XY ladder of six spins with a mode that stretches one bond and shortens another

With Pauli matrices X, Y, Z, and no cut-off on the quanta, whose energy is the unit,
H = h + a†a + gV(a + a†), g = 0.5,
h = X₁ + X₂ + X₃ + X₄ + X₅ + X₆ − 0.25(X₁X₂ + Y₁Y₂ + X₁X₄ + Y₁Y₄ + X₂X₃ + Y₂Y₃ + X₂X₅ + Y₂Y₅ + X₃X₆ + Y₃Y₆ + X₄X₅ + Y₄Y₅ + X₅X₆ + Y₅Y₆),
V = −X₂X₅ − Y₂Y₅ + X₅X₆ + Y₅Y₆.
Enclose the lowest energy E.

Bounds are rounded outwards (lower ones down, upper ones up). Gaps come from the printed numbers.

h has the lowest level −7.832. With |A|² = A†A, dropping |a + gV|² leaves h − 0.25V² ≥ −8.563, where
V² = 4 − 2(Z₂Z₅ + X₂X₆ + Y₂Y₆ + Z₅Z₆).
The bound ignores the commutators
C = [h, V] = −2i(Y₂Z₅ + Z₂Y₅ − Y₅Z₆ − Z₅Y₆) + 0.5i(X₁Z₂Y₅ − Y₁Z₂X₅ + Z₂X₃Y₅ − Z₂Y₃X₅ − X₂Y₄Z₅ + Y₂X₄Z₅ − X₃Y₅Z₆ + Y₃X₅Z₆ − X₄Z₅Y₆ + Y₄Z₅X₆) − i(X₂Z₅Y₆ − Y₂Z₅X₆),
D = [V, C] = −4(X₂ + X₆) − 8X₅ + X₁X₂ + Y₁Y₂ + X₂X₃ + Y₂Y₃ + X₃X₆ + Y₃Y₆ + 2(X₂X₅ + Y₂Y₅ + X₄X₅ + Y₄Y₅ + X₅X₆ + Y₅Y₆) − 4(X₂Y₅Y₆ − X₂Z₅Z₆ + Y₂Y₅X₆ − Z₂Z₅X₆) + 8Y₂X₅Y₆ − X₁Z₂Z₅X₆ − Y₁Z₂Z₅Y₆ − X₂X₃Z₅Z₆ − Y₂Y₃Z₅Z₆ − Z₂X₃Z₅X₆ − Z₂Y₃Z₅Y₆ + X₂X₄Y₅Y₆ + X₂Y₄X₅Y₆ + Y₂X₄Y₅X₆ + Y₂Y₄X₅X₆ − 2(X₂Y₄Y₅X₆ + Y₂X₄X₅Y₆),
C†C = 20.5 − 2X₁ − 4(X₂ + X₃ + X₄ + X₆) + 0.5(X₁X₃ + Y₁Y₃ − Z₁Z₅ − Z₂Z₄ − X₂X₆ − Z₄Z₆) + X₂X₄ + Y₂Y₄ − Z₃Z₅ + X₄X₆ + Y₄Y₆ + 8(X₂X₅ + X₅X₆) − 8.5Y₂Y₆ − 11Z₂Z₆ − 2(X₁X₂X₅ + Y₁X₂Y₅ − X₁Z₂Z₆ + X₂X₃X₅ + X₂Y₃Y₅ + X₂X₄X₅ + Y₂Y₄X₅ + X₂Y₄Y₆ + Y₂Y₄X₆ + X₃X₅X₆ + Y₃Y₅X₆ + X₄X₅X₆ + Y₄X₅Y₆) + 4(Z₂X₃Z₆ + Y₂X₄Y₆) − 8(X₂X₅X₆ + Y₂X₅Y₆) − 0.5(X₁Z₂X₃Z₆ + Y₁Z₂Y₃Z₆ − X₁X₂X₄X₅ − X₁Y₂Y₄X₅ − Y₁X₂X₄Y₅ − Y₁Y₂Y₄Y₅ − X₂X₃X₄X₅ − X₂Y₃X₄Y₅ − Y₂X₃Y₄X₅ − Y₂Y₃Y₄Y₅ − X₃X₄X₅X₆ − X₃Y₄X₅Y₆ − Y₃X₄Y₅X₆ − Y₃Y₄Y₅Y₆) + X₁X₂X₅X₆ + X₁Y₂X₅Y₆ + Y₁X₂Y₅X₆ + Y₁Y₂Y₅Y₆ + Z₂Z₃Z₅Z₆ + 2(X₂X₃X₅X₆ + X₂Y₃Y₅X₆ + Y₂X₃X₅Y₆ + Y₂Y₃Y₅Y₆).

Eigenstates have ⟨[H, Va]⟩ = ⟨(C − V)a − gV²⟩ = 0. Adding cg times this and its adjoint turns the square into |a + g(1 − c)V − gcC|², and leaves h − g²[(1 + c²)V² − c(1 − c)D + c²C†C]. Its lowest level, a lower bound on E for any c, is at least −8.235 at c = 0.05, −8.055 at 0.1, −8.025 at 0.15, −8.146 at 0.2 and −8.418 at 0.25 (near the best of eleven values tried, 30 ms in all). For c = 0.15 the operator is
h − 0.255625V² + 0.031875D − 0.005625C†C.

The adiabatic bound works with the coordinate q = (a + a†)/2 instead. The zero-point energy of an oscillator of frequency κ gives a†a ≥ (1 − κ²)q² − (1 − κ)/2, and what is left can be minimized at each q. The lowest level of h + qV is concave in q, so it lies above its chords, and its slope is at most 2.9 in size. At q = −1.75, −1.5, …, 1.75 it is at least −9.33, −8.914, −8.566, −8.289, −8.083, −7.942, −7.861, −7.833, −7.855, −7.93, −8.06, −8.249, −8.503, −8.825, −9.286. With κ = 0.6 the worst piece is −7.833 + 0.112q + 0.64q² − 0.2, at q ≈ −0.088, so E ≥ −8.038. A finer and wider grid gives −8.008 at κ = 0.65, and a coherent state at q = 0 gives E ≤ −7.832.

Ritz gives −7.920 with 1 quantum, −7.9338 with 2 and −7.93718 with 4. From below, E ≥ x if every 64×64 pivot Fₙ = h + n − x − (n + 1)g²VFₙ₊₁⁻¹V is positive, where a completed square shows Fₙ ≥ n/2 for large n. With that and Ritz at 21 quanta, E is in [−7.9372914, −7.9372913] (0.2 s). Relative to the shift from h's level (≈ 0.105) the gaps are 596% (square), 84% (commutator) and 67% (adiabatic).

uncertified means | h | V² | D | C†C
lowest level at c = 0 | −7.67 | 3.56 | 32.07 | 72.81
at c = 0.15 | −7.81 | 2.74 | 28.91 | 76.84
Ritz state, with ⟨a†a⟩ ≈ 0.038 | −7.71 | 2.66 | 27.16 | 77.82

As g varies, with the lower bounds on the left:
g | square | commutator (c) | adiabatic (κ) | E | coherent state
0.125 | −7.870 | −7.844 (0.15) | −7.843 (0.98) | [−7.838, −7.837] | −7.832
0.25 | −7.987 | −7.878 (0.15) | −7.873 (0.92) | [−7.855, −7.854] | −7.832
0.375 | −8.206 | −7.937 (0.15) | −7.923 (0.82) | [−7.886, −7.885] | −7.832
0.5 | −8.563 | −8.025 (0.15) | −8.008 (0.65) | [−7.938, −7.937] | −7.832
0.75 | −9.940 | −9.089 (0.1) | −9.238 (0.05) | [−8.757, −8.756] | −8.751
1 | −12.590 | −12.214 (0.03) | −12.684 (0.05) | [−12.192, −12.191] | −12.184